An undecomino in the magnetic field B = 2

· ■ · · ·
■ ■ ■ ■ ■
■ ■ ■ ■ ■

These unit squares have the origin at the picture's lower left corner. Bound the lowest eigenvalue λ₁ of the continuum (−i∇ − A)², with curl A = B and hard walls.

Bounds, including that on |A|, are rounded outwards (lower ones down, upper ones up). Percentages come from the printed bounds.

The flux is 2×11/2π = 3.50 quanta. Take A = B(−0.6y + 0.7, 0.4x − 1).

hull corner | A/B | squared
(0, 0) | (0.7, −1) | 1.49
(5, 0) | (0.7, 1) | 1.49
(5, 2) | (−0.5, 1) | 1.25
(2, 3) | (−1.1, −0.2) | 1.25
(1, 3) | (−1.1, −0.6) | 1.57
(0, 2) | (−0.5, −1) | 1.25

So |A| ≤ 1.26B, and by the triangle inequality no √λₙ moves faster than 1.26 per unit of B. If the bound so carried for level n exceeds Ritz value n − 1, Lehmann–Goerisch restores tight lower bounds below n. Each step thus spends at least one level. At B = 0, where Lehmann–Goerisch starts the chain from Liu's bound on a higher level, 2.7349 ≤ λ₁ ≤ 2.7352. Each row carries one bound to the next field, checks it against the Ritz value below it, and encloses λ₁ there.

at the old B | new B | carried bound | Ritz | λ₁
λ₂₆ ≥ 39.41 | 0.16 | (√39.41 − 0.2016)² ≥ 36.91 | λ₂₅ ≤ 36.10 | 2.737 to 2.739
λ₂₄ ≥ 35.10 | 0.18 | (√35.10 − 0.0252)² ≥ 34.80 | λ₂₃ ≤ 34.28 | 2.738 to 2.739
λ₂₂ ≥ 33.49 | 0.36 | (√33.49 − 0.2268)² ≥ 30.91 | λ₂₁ ≤ 30.46 | 2.749 to 2.751
λ₂₁ ≥ 30.30 | 0.4 | (√30.30 − 0.0504)² ≥ 29.74 | λ₂₀ ≤ 29.37 | 2.753 to 2.754
λ₂₀ ≥ 29.18 | 0.46 | (√29.18 − 0.0756)² ≥ 28.36 | λ₁₉ ≤ 27.93 | 2.759 to 2.760
λ₁₉ ≥ 27.74 | 0.5 | (√27.74 − 0.0504)² ≥ 27.21 | λ₁₈ ≤ 26.88 | 2.763 to 2.765
λ₁₈ ≥ 26.65 | 0.54 | (√26.65 − 0.0504)² ≥ 26.13 | λ₁₇ ≤ 25.64 | 2.768 to 2.769
λ₁₇ ≥ 25.51 | 0.62 | (√25.51 − 0.1008)² ≥ 24.50 | λ₁₆ ≤ 24.25 | 2.779 to 2.780
λ₁₆ ≥ 24.13 | 0.66 | (√24.13 − 0.0504)² ≥ 23.63 | λ₁₅ ≤ 23.43 | 2.785 to 2.786
λ₁₅ ≥ 23.20 | 0.72 | (√23.20 − 0.0756)² ≥ 22.47 | λ₁₄ ≤ 22.08 | 2.794 to 2.795
λ₁₄ ≥ 21.98 | 0.8 | (√21.98 − 0.1008)² ≥ 21.04 | λ₁₃ ≤ 20.89 | 2.808 to 2.809
λ₁₃ ≥ 20.75 | 0.84 | (√20.75 − 0.0504)² ≥ 20.29 | λ₁₂ ≤ 20.12 | 2.816 to 2.817
λ₁₂ ≥ 20.09 | 1.12 | (√20.09 − 0.3528)² ≥ 17.05 | λ₁₁ ≤ 16.89 | 2.879 to 2.880
λ₁₁ ≥ 16.85 | 1.18 | (√16.85 − 0.0756)² ≥ 16.23 | λ₁₀ ≤ 16.02 | 2.894 to 2.896
λ₁₀ ≥ 15.99 | 1.32 | (√15.99 − 0.1764)² ≥ 14.61 | λ₉ ≤ 14.53 | 2.934 to 2.935
λ₉ ≥ 14.45 | 1.38 | (√14.45 − 0.0756)² ≥ 13.88 | λ₈ ≤ 13.66 | 2.952 to 2.954
λ₈ ≥ 13.61 | 1.56 | (√13.61 − 0.2268)² ≥ 11.98 | λ₇ ≤ 11.89 | 3.012 to 3.013
λ₇ ≥ 11.85 | 1.64 | (√11.85 − 0.1008)² ≥ 11.16 | λ₆ ≤ 11.06 | 3.041 to 3.042
λ₆ ≥ 11.03 | 1.74 | (√11.03 − 0.126)² ≥ 10.20 | λ₅ ≤ 9.967 | 3.078 to 3.080
λ₅ ≥ 9.929 | 2 | (√9.929 − 0.3276)² ≥ 7.971 | λ₄ ≤ 7.815 | 3.18652 to 3.18674

After 20 steps with 1091 quintic functions (8.0 s), 3.18652 ≤ λ₁ ≤ 3.18674, a width of 0.049% of the magnetic shift, which is about 3.18674 − 2.7349 = 0.45184. Also 4.119 ≤ λ₂ ≤ 4.120 and 5.742 ≤ λ₃ ≤ 5.743. The Landau bound λ₁ ≥ B reaches 63% of λ₁, and the diamagnetic bound, which is the field-free 2.7349, reaches 86%. Uncertified, the field-free state has the position covariance C ≈ [0.805, −0.027; −0.027, 0.146], so its shift B² det C/tr C ≈ 0.491 in the best linear gauge is 1.09 times the true one.